Order of two Bloch levels at Γ in a square lattice with plane group p4gm

A particle in the infinite continuum has H = −∇² + V, with

V = 0.8 C₁ + C₂
C₁ = cos 2x + cos 2y
C₂ = sin 2x sin y − sin x sin 2y

Lengths are in units of a/2π and energies of (2πħ/a)²/2m, for a square of side a. Reciprocal vectors G = (h, j) have integer entries, and |G|² = h² + j².

At Bloch vector k = (0, 0), sector A is even under (x, y) → (x + π, −y + π), and odd under (−x + π, y + π). Sector B is odd under (−y + π, −x + π) and (−x + π, y + π). Bound their lowest levels, E_A and E_B, and Δ = E_B − E_A.

Bounds are rounded outwards (lower ones down, upper ones up). Percentages and bounds on Δ come from the printed numbers.

Term by term V ≥ −(0.8×2 + 1×2) = −3.6, and subdividing the cell proves V ≥ v = −2.44.

Sector A has symmetrized waves of kinetic energy 1, 2, 4, …, of which eleven are needed.

function | kinetic energy t | mean square
f₁ = sin y | 1 | 1/2
f₂ = sin x cos y | 2 | 1/4
f₃ = sin 2x | 4 | 1/2
f₄ = cos 2x sin y | 5 | 1/4
f₅ = cos x sin 2y | 5 | 1/4
f₆ = sin 2x cos 2y | 8 | 1/4
f₇ = sin 3y | 9 | 1/2
f₈ = sin 3x cos y | 10 | 1/4
f₉ = sin x cos 3y | 10 | 1/4
f₁₀ = cos 3x sin 2y | 13 | 1/4
f₁₁ = cos 2x sin 3y | 13 | 1/4

C₁f₁ = −(1/2) f₁ + f₄ + (1/2) f₇
C₂f₁ = −(1/2) f₂ + (1/2) f₃ − (1/2) f₆ + (1/2) f₉
Vf₁ = −0.4 f₁ − 0.5 f₂ + 0.5 f₃ + 0.8 f₄ − 0.5 f₆ + 0.4 f₇ + 0.5 f₉
C₁f₂ = (1/2) f₈ + (1/2) f₉
C₂f₂ = −(1/4) f₁ + (1/4) f₄ + (1/4) f₅ − (1/4) f₇ − (1/4) f₁₀ + (1/4) f₁₁
Vf₂ = −0.25 f₁ + 0.25 f₄ + 0.25 f₅ − 0.25 f₇ + 0.4 f₈ + 0.4 f₉ − 0.25 f₁₀ + 0.25 f₁₁

So f₁ has energy θ = 1 − 0.4 = 0.6, and squared couplings (after normalization) w₂ = 0.5²/2 = 0.125, w₃ = 0.5² = 0.25, w₄ = 0.8²/2 = 0.32, w₆ = 0.5²/2 = 0.125, w₇ = 0.4² = 0.16 and w₉ = 0.5²/2 = 0.125. Orthogonal to f₁ and f₂, H ≥ t + v ≥ 4 − 2.44 = 1.56. So E = 0.13 is a lower bound if the Schur complement of H − E on f₁ and f₂ is nonnegative. Each other function lowers that by at most the product of its couplings over t + v − E, which leaves 1/2 × [[a, b], [b, c]], with
a = 0.47 − 0.25/1.43 − 0.32/2.43 − 0.125/5.43 − 0.16/6.43 − 0.125/7.43 ≥ 0.098
c = 0.935 − 0.0625/2.43 − 0.0625/6.43 − 0.16/7.43 − 0.0625/10.43 ≥ 0.872
|b| = |−0.25 − 0.1/2.43 + 0.1/6.43 − 0.1/7.43| ≤ 0.29
As a > 0 and ac ≥ b², E_A ≥ 0.13. From above, f₁ + u f₂ has energy (0.6 − 0.5 u + u²)/(1 + 0.5 u²), and u = 0.34 gives E_A ≤ 0.52.

Sector B starts at t = 1, 5, 9, …, of which seven are needed.

function | t | mean square
g₁ = cos x + cos y | 1 | 1
g₂ = cos 2x cos y + cos x cos 2y | 5 | 1/2
g₃ = cos 3x + cos 3y | 9 | 1
g₄ = sin 3x sin y − sin x sin 3y | 10 | 1/2
g₅ = cos 3x cos 2y + cos 2x cos 3y | 13 | 1/2
g₆ = cos 4x cos y + cos x cos 4y | 17 | 1/2
g₇ = sin 4x sin 2y − sin 2x sin 4y | 20 | 1/2

C₁g₁ = (1/2) g₁ + g₂ + (1/2) g₃
C₂g₁ = (1/2) g₄
Vg₁ = 0.4 g₁ + 0.8 g₂ + 0.4 g₃ + 0.5 g₄
C₁g₂ = (1/2) g₁ + (1/2) g₂ + (1/2) g₅ + (1/2) g₆
C₂g₂ = −(1/2) g₄ + (1/4) g₇
Vg₂ = 0.4 g₁ + 0.4 g₂ − 0.5 g₄ + 0.4 g₅ + 0.4 g₆ + 0.25 g₇

Here θ = 1 + 0.4 = 1.4, and w₂ = 0.8²/2 = 0.32, w₃ = 0.4² = 0.16 and w₄ = 0.5²/2 = 0.125. Keeping g₁ and g₂, with E = 1.263 below 9 − 2.44:
a = 0.137 − 0.16/5.297 − 0.125/6.297 ≥ 0.0869
c = 2.0685 − 0.125/6.297 − 0.08/9.297 − 0.08/13.297 − 0.03125/16.297 ≥ 2.0321
|b| = |0.4 + 0.125/6.297| ≤ 0.4199
As a > 0 and ac ≥ b², E_B ≥ 1.263. From above, g₁ + u g₂ has energy (1.4 + 0.8 u + 2.7 u²)/(1 + 0.5 u²), and u = −0.2 gives E_B ≤ 1.322.

So far 0.743 ≤ Δ ≤ 1.192, which already puts A lower. Now let P project on a sector's n functions of least kinetic energy, listed above or not. Ritz's upper bound ignores the rest. Schur's lower bound keeps the couplings to them, but lowers V to −2.44 among them. Aronszajn's lowers W = V + 2.44 ≥ 0 to WP(PWP)⁻¹PW, and also bounds the second level, which Temple's inequality needs.

sector | n | Ritz (upper) | Schur | Aronszajn | Temple | (upper − best lower)/splitting | time
A | 1 | 0.60 | −0.58 | −0.50 | no bound | 112% | 2 ms
A | 3 | 0.45 | 0.21 | 0.24 | −0.14 | 21% | 2 ms
A | 7 | 0.327 | 0.292 | 0.294 | 0.168 | 3.4% | 2 ms
A | 17 | 0.29952 | 0.29938 | 0.29939 | 0.29783 | 0.013% | 3 ms
A | 40 | 0.29939773 | 0.29939771 | 0.29939771 | 0.29939732 | 2.0×10⁻⁶% | 6 ms
B | 1 | 1.40 | 1.12 | 1.14 | 0.98 | 27% | 2 ms
B | 3 | 1.302 | 1.272 | 1.272 | 1.255 | 3.1% | 2 ms
B | 7 | 1.278870 | 1.278771 | 1.278773 | 1.278339 | 0.0099% | 2 ms
B | 16 | 1.27877934 | 1.27877930 | 1.27877930 | 1.27877903 | 4.1×10⁻⁶% | 3 ms

Hence 0.97938157 ≤ Δ ≤ 0.97938163, and A is lower. Among all the levels at this k (uncertified), E_A is shared by bands 2 and 3 and E_B is band 5.

First-order perturbation theory gives Δ = 0.8. Second order gives 0.6 − 0.125/1 − 0.25/3 − 0.32/4 − 0.125/7 − 0.16/8 − 0.125/9 ≈ 0.2599 for A, which is provably too low, by about 4.0% of |Δ|. For B it gives 1.4 − 0.32/4 − 0.16/8 − 0.125/9 ≈ 1.2861, which is provably too high, by about 0.75% of |Δ|.

Against E_A ≈ 0.29940, at n = 7 the Ritz value, 0.32688, is 0.02748 too high and the Schur bound, 0.29226, is 0.00714 too low. The omitted part of the state has mean kinetic energy 10.3 and mean potential −0.6 (uncertified), where the bound assumes −2.44. Giving every omitted function the least of their kinetic energies, 10, makes the Schur bound 0.29045, which multiplies its error by 1.3. Using the floor −3.6 instead makes the Schur bound 0.28580, which multiplies its error by 1.9.